Slowest relaxation of exchange of quanta between equally spaced levels

N particles react by
A + C ⇌ 2B, k = 3 forward, 6 back
A + D ⇌ B + C, k = 2 forward, 2 back
A + E ⇌ B + D, k = 2 forward, 1 back
A + E ⇌ 2C, k = 8 forward, 2 back
B + D ⇌ 2C, k = 6 forward, 3 back
B + E ⇌ C + D, k = 12 forward, 3 back
C + E ⇌ 2D, k = 2 forward, 1 back
at rates k·nn′/N, or k·n(n − 1)/N for like reactants. Bound the master equation's least nonzero decay rate Δ, over all compositions, as N → ∞.

All bounds are rounded outwards (lower ones down, upper ones up). The percentage width comes from the printed bounds.

Write dp/dt = −Hp/N. Detailed balance holds at A:B:C:D:E = 1:1:2:2:1, so H is similar to a sum of positive terms hᵢⱼ, one for each pair of particles. It conserves n(B) + 2n(C) + 3n(D) + 4n(E). Two particles: H = [[3,−12], [−3,12]] on AC,BB; H = [[2,−2], [−2,2]] on AD,BC; H = [[10,−1,−4], [−2,7,−6], [−8,−6,10]] on AE,BD,CC; H = [[12,−3], [−12,3]] on BE,CD; H = [[2,−2], [−2,2]] on CE,DD; and H = 0 on any other pair. So a pair term has norm 17.

Upper bounds. The fractions obey a′ = −3ac − 2ad − 10ae + 6b² + 2bc + bd + 2c², b′ = 6ac + 2ad + 2ae − 12b² − 2bc − 7bd − 12be + 3c² + 3cd, c′ = −3ac + 2ad + 16ae + 6b² − 2bc + 12bd + 12be − 10c² − 3cd − 2ce + d², d′ = −2ad + 2ae + 2bc − 7bd + 12be + 3c² − 3cd + 4ce − 2d², e′ = −10ae + bd − 12be + 2c² + 3cd − 2ce + d². Near an equilibrium, linear observables are eigenfunctions up to an error of order 1/√N, so each nonzero eigenvalue x of the linearized dynamics is at least Δ. Among the species present, its matrix is minus the Jacobian. For absent species it is instead minus the rate matrix of one such particle in that background, which counts as lost when a reaction leaves two of them. A search for equilibria with low x gave these examples. By composition A:B:C:D:E,
1:0:0:0:0 has [[0,0,0,0,0], [0,0,0,0,0], [0,0,3,0,0], [0,0,0,2,0], [0,0,0,0,10]], x²(x − 2)(x − 3)(x − 10) = 0, so Δ ≤ 2.
0:0:0:0:1 has [[10,0,0,0,0], [0,12,0,0,0], [0,0,2,0,0], [0,0,0,0,0], [0,0,0,0,0]], x²(x − 2)(x − 10)(x − 12) = 0, so Δ ≤ 2.
1:6:72:432:1296 has [[14040,−648,−297,−4,10], [−3888,18864,−1722,−176,70], [−21384,−20664,5343,−722,56], [−1728,−12672,−4332,1988,−362], [12960,15120,1008,−1086,226]]/1807, so Δ ≤ 2.482.
1:1:2:2:1 has [[20,−18,−7,1,10], [−18,54,−22,−1,10], [−14,−44,53,−12,−24], [2,−2,−12,23,−22], [10,10,−12,−11,26]]/7, x²(343x³ − 8624x² + 66885x − 164464) = 0, so Δ ≤ 5.650.
1:2:8:16:16 has [[216,−56,−33,0,10], [−112,368,−98,−12,22], [−264,−392,247,−34,−24], [0,−96,−68,104,−58], [160,176,−48,−58,50]]/43, x²(79507x³ − 1821265x² + 12472494x − 25348132) = 0, so Δ ≤ 3.748.

Lower bounds. H² sums products of pair terms that coincide (≥ 0), share one particle (T) or are disjoint (R ≥ 0). If T + tR ≥ κH for n particles and some fixed t, averaging over the n-subsets of N particles gives T + tR(n − 3)/(N − 3) ≥ κH(N − 2)/(n − 2). For large N the left side is at most H², so Δ ≥ κ/(n − 2). For n = 3, κ is the least generalized eigenvalue away from the zero mode. On the worst classes of connected states on which H acts:
AAC,ABB: H = [[6,−12], [−6,12]], T = [[18,−36], [−18,36]], κ = 3
AAD,ABC,BBB: H = [[4,−2,0], [−4,5,−36], [0,−3,36]], T = [[8,−10,72], [−20,88,−936], [12,−78,864]], κ² − 26κ + 42 = 0, κ = 13 − √127
AAE,ABD,ACC,BBC: H = [[20,−1,−4,0], [−4,9,−6,−4], [−16,−6,16,−12], [0,−2,−6,16]], T = [[200,−12,−64,52], [−48,34,−16,−12], [−256,−16,170,−180], [104,−6,−90,140]], 83κ³ − 1908κ² + 12066κ − 21970 = 0, κ = 3.276
ABE,ACD,BBD,BCC: H = [[22,−3,−2,−4], [−12,8,−12,−4], [−2,−3,26,−6], [−8,−2,−12,14]], T = [[242,−31,−26,−46], [−124,46,−156,48], [−26,−39,434,−126], [−92,24,−252,124]], 167κ³ − 5157κ² + 44528κ − 88006 = 0, κ = 2.805
ACE,ADD,BBE,BCD,CCC: H = [[15,−2,−12,−1,−12], [−2,6,0,−2,0], [−3,0,36,−3,0], [−2,−4,−24,12,−18], [−8,0,0,−6,30]], T = [[176,−30,−408,78,−300], [−30,24,72,−26,60], [−102,18,864,−96,90], [156,−52,−768,194,−450], [−200,40,240,−150,600]], 38κ⁴ − 2009κ³ + 32305κ² − 170090κ + 273050 = 0, κ = 3.095
ADE,BCE,BDD,CCD: H = [[12,−2,−2,−4], [−2,16,−2,−6], [−2,−2,16,−6], [−8,−12,−12,16]], T = [[42,4,−18,−14], [4,140,20,−82], [−18,20,154,−78], [−28,−164,−156,174]], 180κ³ − 4123κ² + 27700κ − 52376 = 0, κ = 3.208
AEE,BDE,CCE,CDD: H = [[20,−1,−4,0], [−4,19,−6,−6], [−16,−6,14,−2], [0,−12,−4,8]], T = [[200,−22,−56,14], [−88,206,−64,−60], [−224,−64,120,0], [112,−120,0,46]], 98κ³ − 2337κ² + 15722κ − 21176 = 0, κ = 1.785
CEE,DDE: H = [[4,−2], [−4,2]], T = [[8,−4], [−8,4]], κ = 2
So Δ ≥ 1.73.
For n = 4, t = 1, κ is the least generalized eigenvalue away from the zero mode. On the worst classes of connected states on which H acts:
AAAD,AABC,ABBB: H = [[6,−2,0], [−6,8,−36], [0,−6,36]], T + R = [[24,−20,72], [−60,194,−1044], [36,−174,972]], κ² − 31κ + 96 = 0, κ = (31 − √577)/2
AEEE,BDEE,CCEE,CDDE,DDDD: H = [[30,−1,−4,0,0], [−6,31,−6,−6,0], [−24,−6,18,−2,0], [0,−24,−8,10,−12], [0,0,0,−2,12]], T + R = [[600,−44,−112,14,0], [−264,700,−128,−144,72], [−672,−128,272,−12,24], [336,−576,−48,178,−216], [0,48,16,−36,120]], 128κ⁴ − 7803κ³ + 163930κ² − 1362408κ + 3657728 = 0, κ = 5.211
BEEE,CDEE,DDDE: H = [[36,−3,0], [−36,7,−6], [0,−4,6]], T + R = [[864,−84,18], [−1008,120,−54], [144,−36,36]], κ² − 30κ + 132 = 0, κ = 15 − √93
CEEE,DDEE: H = [[6,−2], [−6,2]], T + R = [[24,−8], [−24,8]], κ = 4
So Δ ≥ 1.74.

Lower bounds on Δ as n grows. Knabe's version uses only the n-particle gap ε and the pair term's norm, and the other columns are κ/(n − 2):
n | largest matrix | gap ε of H ≥ | Knabe (ε − 17)/(n − 2) | t = 0 | t = 1 | t = 100 | seconds
3 | 5 | 5.819 | none | 1.73 | 1.73 | 1.73 | 0.08
4 | 8 | 7.65 | none | 1.74 | 1.74 | 1.74 | 0.1
5 | 12 | 9.493 | none | 1.75 | 1.75 | 1.75 | 0.1
7 | 24 | 13.2 | none | 1.77 | 1.77 | 1.77 | 0.2
10 | 55 | 18.83 | 0.228 | 1.80 | 1.80 | 1.80 | 0.4
15 | 150 | 28.32 | 0.870 | 1.83 | 1.83 | 1.83 | 2

So 1.83 ≤ Δ ≤ 2, a width of 8.5% of the upper bound. A worst state (uncertified) at n = 15, t = 100 has mean composition 93:1:≈0:6:≈0%, against 100:0:0:0:0% for the nearest tied best equilibrium above.